Closed-form bounds for a C₁₈H₁₂ hydrocarbon with four hexagons in the Hubbard model

The molecule is C₁₈H₁₂, with the SMILES C=C1C=C2C=CC3=CC(=C)C=C4C=CC(=C1)C2=C34. Its 18 carbons, numbered in that order, have one π orbital each, and the 21 bonds are 1–2–…–10, 11–12–13–14–15–16, 17–18, 2–16, 4–17, 7–18, 9–11, 12–18 and 15–17. The Hamiltonian is H = −t Σ hᵢⱼ + U Σ nᵢ↑nᵢ↓, where hᵢⱼ = Σσ (c†ᵢσ cⱼσ + h.c.) hops along a bond. Here t = 1 and U = 4, so energies are in units of t.

We bracket E₀, the lowest energy of this finite lattice model with 18 π electrons, from the bond graph and its spectrum. Working figures are rounded, while bounds come from interval arithmetic.

Bounds are rounded outwards (lower ones down, upper ones up), and working figures to the nearest. Gaps and percentages come from the printed bounds.

The graph is bipartite, with the nine atoms 1, 3, 5, 7, 9, 12, 14, 16 and 17 on one sublattice and nine on the other, so by Lieb's theorem the ground state has spin 0. Its adjacency matrix A has no zero eigenvalues, and the eigenvalues are ±x, where y = x² solves y⁹ − 21y⁸ + 178y⁷ − 792y⁶ + 2009y⁵ − 2941y⁴ + 2377y³ − 925y² + 115y − 1 = 0. So x = 2.551, 2.105, 1.802, 1.634, 1.247, 1.176, 1, 0.445 and 0.097. Dropping the repulsion gives E₀ ≥ −2Σx ≥ −24.114.

Langer and Mattis's bound splits H − 18 by spin, into two copies of Tσ + Σsᵢ(nᵢσ − ½), where Tσ is one spin's hopping and sᵢ = 2nᵢ,−σ − 1 = ±1 is conserved. With s the diagonal matrix of those signs, each is at least −½tr√(A² + 1 − (As + sA)). Changing sign on one sublattice reverses only the last term, so by concavity it can be dropped:
E₀ ≥ 18 − tr√(A² + 1) ≈ 18 − 2(2.740 + 2.330 + 2.061 + 1.916 + 1.598 + 1.544 + 1.414 + 1.095 + 1.005) = −13.406, and the certified bound is E₀ ≥ −13.406.

Counting closed walks avoids the eigenvalues. From tr A² = 42, Jensen's inequality gives E₀ ≥ 18 − 18√(7/3 + 1) ≥ −14.864. The graph has 21 bonds, 32 two-bond paths, 46 three-bond paths, eight three-armed stars and four 6-cycles, so tr A⁴ = 2×21 + 4×32 = 170 and tr A⁶ = 2×21 + 12×32 + 6×46 + 12×8 + 12×4 = 846. The Gauss rule with these moments of y = x² has nodes at the roots of 162y² − 1011y + 829, 0.971 and 5.270, with weights 12.296 and 5.704. It can only overestimate √(y + 1), whose fourth derivative is negative, so E₀ ≥ −13.546, which recovers 90% of the 1.458 that Jensen lost.

For upper bounds, let the two spins fill the negative levels of −A with opposite staggered potentials ±Δ. At Δ = 1.5, with ω = √(x² + Δ²), each eigenvalue ±x contributes −x²/ω to the hopping energy and Δ/ω to the total staggered moment.

x | eigenvalues | ω | x²/ω | Δ/ω
2.551 | 2 | 2.959 | 2.199 | 0.507
2.105 | 2 | 2.585 | 1.714 | 0.580
1.802 | 2 | 2.345 | 1.385 | 0.640
1.634 | 2 | 2.218 | 1.204 | 0.676
1.247 | 2 | 1.951 | 0.797 | 0.769
1.176 | 2 | 1.906 | 0.726 | 0.787
1.000 | 2 | 1.803 | 0.555 | 0.832
0.445 | 2 | 1.565 | 0.127 | 0.958
0.097 | 2 | 1.503 | 0.006 | 0.998

The hopping energy is −17.426, and the moment per atom is m = 0.7497. Each atom's double occupancy is (1 − mᵢ²)/4, and uneven moments only lower the total, so this spin-density wave's repulsion is at most 18(1 − m²) ≈ 7.883, and E₀ ≤ −9.542. A self-consistent unrestricted determinant reaches −9.621, with |n↑ − n↓| = 0.89 (1, 10), 0.78 (3, 8, 11, 16), 0.77 (5, 6, 13, 14), 0.68 (17, 18) and 0.67 (2, 4, 7, 9, 12, 15) on the atoms in brackets.

A product of singlets puts the six-electron ground state on the hexagons {2, 3, 4, 15, 16, 17} and {7, 8, 9, 11, 12, 18} (at most −3.6687 each) and the two-electron one on 5–6 and 13–14 (2 − √8 = −0.8284 each), and leaves one electron on each of atoms 1 and 10. The other seven bonds average to zero, so E₀ ≤ −8.994.

With the unrestricted determinant, −13.406 ≤ E₀ ≤ −9.621, a gap of 39% of that state's binding energy from separate atoms. The ground state is also a trial state at any other U′, with energy E₀ + (U′ − 4)D, where D = Σ⟨nᵢ↑nᵢ↓⟩. Langer and Mattis's bound is −22.094 at U′ = 0.5 and −6.157 at U′ = 12.5, so (−6.157 + 9.621)/8.5 ≤ D ≤ (−9.621 + 22.094)/3.5. The mean double occupancy D/18 therefore lies between 0.022 and 0.198.